Is HBCl⁺ linear or bent?

Let ρ be the departure of the H–B–Cl angle of HBCl⁺ from 180°, in radians, and model the bend as motion in a whole plane with radius ρ. In cm⁻¹,

H = −15.7∇² + V, V = 8106ρ² + 338ρ⁴.

V was fitted to CCSD(T)/def2-TZVPP energies along a relaxed scan to ρ = 0.8 (rms error 0.7 cm⁻¹), and K = 15.7 comes from the mass-weighted length of that path's inner part; the rounded numbers define H. Its levels E(n, ℓ) have n radial nodes and angular momentum ℓ. Bound γ = 1 − 4[E(0,1) − E(0,0)]/[E(1,0) − E(0,0)], which is −1 for a harmonic linear molecule and +1 for a rigidly bent one. All claims are about this model, not about experiment.

Bounds, including derived ones, are rounded outwards (lower ones down, upper ones up). Slacks come from the printed numbers.

V is lowest at 180°, with harmonic quantum 2√(15.7·8106) = 713.5. Put t = ρ². The uncertainty relation in sector ℓ is ⟨−∇²⟩⟨t⟩ ≥ (ℓ + 1)², so a line under V(t) gives a bound. V exceeds its tangent at t = b by 338(t − b)². For ℓ = 0, b = 0.04 gives −0.541 + 2√(15.7·8133.04), so E(0,0) ≥ 714.13. For ℓ = 1, b = 0.09 gives −2.74 + 4√(15.7·8166.84), so E(0,1) ≥ 1429.5. For ℓ = 2, b = 0.1 gives −3.38 + 6√(15.7·8173.6), so E(0,2) ≥ 2145.9.

From above, the radial function ρ^p exp(−kt) has ⟨tʲ⟩ = (p + 1)…(p + j)/(2k)ʲ and kinetic energy 2Kk(1 + ℓ²/p), or 2Kk at ℓ = 0. For ℓ = 0, p = 0 and k = 11.4 give kinetic energy 357.96000 and ⟨V⟩ = 355.52632 + 1.30040, so E(0,0) ≤ 714.7868. For ℓ = 1, p = 1 and k = 11.4 give kinetic energy 715.92000 and ⟨V⟩ = 711.05263 + 3.90120, so E(0,1) ≤ 1430.8739. For ℓ = 2, p = 2 and k = 11.4 give kinetic energy 1073.8800 and ⟨V⟩ = 1066.5789 + 7.8024, so E(0,2) ≤ 2148.262.

Barta's bound, the least local energy Hψ/ψ of a nodeless radial function, can follow the shape of V. The function exp(−11.98608t)(1 + 0.403t)^1.5 has local energy

(714.763 + 577.562t + 88.5148t² + 123.624t³ + 54.8942t⁴)/(1 + 0.403t)²,

which dips to 714.7632 at t = 0 and 714.7627 at t = 0.1. The table gives its minimum, checked by Sturm's theorem, and each bound's slack, which is its distance to the opposite bound in the last row of the final table, relative to the zero-point energy 714.8.

ℓ | Barta's function | bound | slack | slack of the tangent | slack from above
0 | exp(−11.98608t)(1 + 0.403t)^1.5 | 714.762 | 0.0034% | 0.092% | 9.8×10⁻⁵%
1 | ρ exp(−12.1938t)(1 + 0.297t)^2.7 | 1430.815 | 0.0076% | 0.19% | 0.00069%
2 | ρ² exp(−12.8765t)(1 + 0.162t)^9.1 | 2148.189 | 0.0074% | 0.33% | 0.0028%

E(1,0) has a node, so Barta's bound does not reach it. Write V = −16.3592 + 8254.72ρ² + 338(ρ² − 0.22)², and replace the square of R = ρ² − 0.22 by RPR ≤ R², where P projects on N states of the oscillator in front, as Bazley and Fox do. That lowers every level and leaves a finite matrix. With Ritz values from above, in N + 1 states:

N | E(0,0) | E(0,1) | E(0,2) | E(1,0) | γ | time
1 | [714.14, 714.79] | [1429.5, 1430.9] | [2146.3, 2148.3] | [2144.2, 2149.6] | [−1.006, −0.991] | 10 ms
2 | [714.78608, 714.78611] | [1430.8690, 1430.8692] | [2148.2420, 2148.2421] | [2146.9, 2149.6] | [−1.0001, −0.9963] | 10 ms
3 | [714.78610, 714.78611] | [1430.8690, 1430.8692] | [2148.2420, 2148.2421] | [2149.5354, 2149.5355] | [−0.996400, −0.996398] | 10 ms

So in this model HBCl⁺ is close to the linear limit. E(1,0) − E(0,2), which is zero for an oscillator, lies in [1.2933, 1.2935]; first order in 338ρ⁴ gives 2·338·15.7/8106 = 1.31.

Gaps and ratios use the printed bounds unless stated. Intermediate decimals and uncertified values are each rounded from full precision. The verdict uses the row N = 3.